Spin conditions in density-matrix bounds: MgCl, (9e, 8o)

The bond length is set to 2.23 Å. H is the Coulomb Hamiltonian of 9 electrons in the 8 natural orbitals of a ²A₁ CASSCF/cc-pVTZ solution, with 10 inner orbitals (6 a₁, 2 b₁, 2 b₂) kept full. This finite model is defined by its integrals in double precision, and its lower bounds say nothing about the continuum.

Orbitals (C2v labels; main atomic weights; outer means beyond the valence shells):
1 (a₁): Cl 3sσ
2 (b₁), 3 (b₂): Cl 3pπ
4 (a₁): Cl 3pσ
5 (a₁): σ on Mg; Mg 3s 77%, Mg 3p 17%
6 (a₁): outer Cl dσ
7 (b₁), 8 (b₂): outer Cl dπ

The determinant Φ with occupations |22221000⟩ and unpaired spins up lies at −659.2042 hartree. E is H's lowest doublet eigenvalue, in millihartree (mEh) from there, and −E will be called the correlation energy. How much does each way of imposing the spin tighten the lower bound, and can the bounds order the doublet and the quartet of this H?

Energy bounds are rounded outwards (lower ones down, upper ones up). The gaps and percentages that follow come from the printed numbers.

⟨H⟩ is linear in the one- and two-electron density matrices (the moments), so its minimum under conditions that every state obeys is a lower bound, here certified in interval arithmetic. The minimizing moments are called the optimum. With annihilators a, occupations n = a†a and their total N, ⟨B†B⟩ ≥ 0 for any linear combination B of monomials aa (D), a†a† (Q) or a†a (G). For aaa (T1) or a†aa (T2), the three-electron terms cancel in ⟨B†B + BB†⟩ ≥ 0. T2′ is ⟨B†B + CC†⟩ ≥ 0, where C is of type a†aa and B adds single annihilators to it.

Full CI (616 ²A₁ functions) gives a state Ψ with the leading weights |22221000⟩ 0.971, |21211110⟩ 0.0053, |22111101⟩ 0.0053, |21121011⟩ 0.0032, |22201200⟩ 0.0032, |22201020⟩ 0.0023 and occupations 1.998, 1.986, 1.986, 1.973, 1.000, 0.020, 0.019, 0.019. Ψ proves E ≤ −55.781 and is numerically exact, so a lower bound's gap to that is its own slack. The lowest quartet (⁴A₁, led by |21221010⟩ 0.431, |22121001⟩ 0.431) is at most 542.716 and the lowest sextet (⁶A₁, led by |22111101⟩ 0.375, |21211110⟩ 0.375) is at most 1131.2.

With only ⟨X(N − 9)⟩ = 0, for X = 1 or a†a, every spin is admitted. ⟨X(S_z − 1/2)⟩ = 0 admits every S ≥ 1/2. ⟨S²⟩ = 3/4 can also be put on spin-averaged moments. One can also fix ⟨S²⟩ together with any S_z of the doublet. In the top component, S_z = 1/2, which is Ψ's and has 5 ↑ and 4 ↓ electrons, ⟨S₋S₊⟩ = 3/4 − 1/2×3/2 = 0, so ⟨XS₊⟩ = 0 as well.

Lower bounds on E, with gaps over the correlation energy (– was not run):
imposed | moments | DQG | DQG+T1 | DQG+T1+T2′ | seconds | ⟨S²⟩ at DQG
no spin | 352 | −63.22 (13%) | −58.54 (4.9%) | −55.896 (0.21%) | 0.1/0.3/2.3 | 0.71
S², averaged | 352 | −63.09 (13%) | −58.45 (4.8%) | −55.895 (0.20%) | 0.3/0.4/1.9 | 0.75
S_z = 1/2 alone | 876 | −61.84 (11%) | −57.765 (3.6%) | – | 0.7/1.4 | 0.75
S², S_z = 1/2, S₊ | 876 | −61.80 (11%) | −57.756 (3.5%) | −55.871 (0.16%) | 0.7/1.7/19 | 0.75

The top component closes 18% of the averaged DQG gap.

Even in the top component, the DQG optimum violates T1, for example on orbitals 2 [Cl 3pπ], 4 [Cl 3pσ], 6 [outer Cl dσ] and 7 [outer Cl dπ]. Take B₁ = a₆↑a₄↓a₂↑ and B₂ = a₇↑a₂↓a₂↑ (braces are anticommutators).
rounded mean of | Ψ | DQG
{B₁†, B₁} = n₂↑n₄↓n₆↑ + (1−n₂↑)(1−n₄↓)(1−n₆↑) = 1 − n₂↑ − n₄↓ − n₆↑ + n₂↑n₄↓ + n₂↑n₆↑ + n₄↓n₆↑ | 0.0055 | 0.0062
{B₂†, B₂} = n₂↑n₂↓n₇↑ + (1−n₂↑)(1−n₂↓)(1−n₇↑) | 0.0030 | −0.0004
{B₁†, B₂} = [n₂↑ + (1−n₂↑)]a†₄↓a†₆↑a₇↑a₂↓ = a†₄↓a†₆↑a₇↑a₂↓ | 0.0022 | 0.0034
The last column's −0.0004 for B₂ is already impossible, and the cross term makes it worse. For B = B₁ − 2B₂, ⟨B†B + BB†⟩ = 0.0062 − 4×0.0004 − 4×0.0034 = −0.0090, against 0.0087 in Ψ. Alone, this 2×2 block gives E ≥ −61.73, closing 1.2% of the gap.

There too, the DQG optimum violates T2, for example on orbitals 2 [Cl 3pπ], 4 [Cl 3pσ], 6 [outer Cl dσ] and 7 [outer Cl dπ]. Take B₁ = a†₇↑a₇↓a₄↓ and B₂ = a†₆↑a₇↓a₂↓.
rounded mean of | Ψ | DQG
{B₁†, B₁} = n₄↓(1−n₇↑)n₇↓ + (1−n₄↓)n₇↑(1−n₇↓) = n₇↑ − n₄↓n₇↑ + n₄↓n₇↓ − n₇↑n₇↓ | 0.0038 | 0.0021
{B₂†, B₂} = n₂↓(1−n₆↑)n₇↓ + (1−n₂↓)n₆↑(1−n₇↓) | 0.0030 | −0.0004
{B₁†, B₂} = −[n₇↓ + (1−n₇↓)]a†₄↓a†₆↑a₇↑a₂↓ = −a†₄↓a†₆↑a₇↑a₂↓ | −0.0022 | −0.0034
The last column's −0.0004 for B₂ is already impossible, and the cross term makes it worse. For B = B₁ + B₂, ⟨B†B + BB†⟩ = 0.0021 − 0.0004 − 2×0.0034 = −0.0051, against 0.0024 in Ψ. Alone, this 2×2 block gives E ≥ −61.63, closing 2.8% of the gap.

With averaged moments, the DQG optimum violates T1, for example on orbitals 4 [Cl 3pσ], 5 [σ on Mg] and 6 [outer Cl dσ]. For B = a₆↑a₅↑a₄↑, {B†, B} = n₄↑n₅↑n₆↑ + (1−n₄↑)(1−n₅↑)(1−n₆↑) = 1 − n₄↑ − n₅↑ − n₆↑ + n₄↑n₅↑ + n₄↑n₆↑ + n₅↑n₆↑ has the mean 0.003 in the averaged Ψ, but −0.002 in that optimum.

The quartet is bounded with averaged moments and ⟨S²⟩ = 15/4. With the top component's bounds and the two trial energies, that encloses its height above the doublet.
conditions | quartet ≥ | at least | at most
DQG | 280 | 280 − (−55.781) = 335.781 | 542.716 − (−61.80) = 604.516
DQG+T1 | 290 | 290 − (−55.781) = 345.781 | 542.716 − (−57.756) = 600.472
DQG+T1+T2′ | 294 | 294 − (−55.781) = 349.781 | 542.716 − (−55.871) = 598.587
DQG proves that the doublet is the lower of the two in these orbitals, and the last rung pins the splitting to a width of 248.806, or 42% of the trial energies' difference.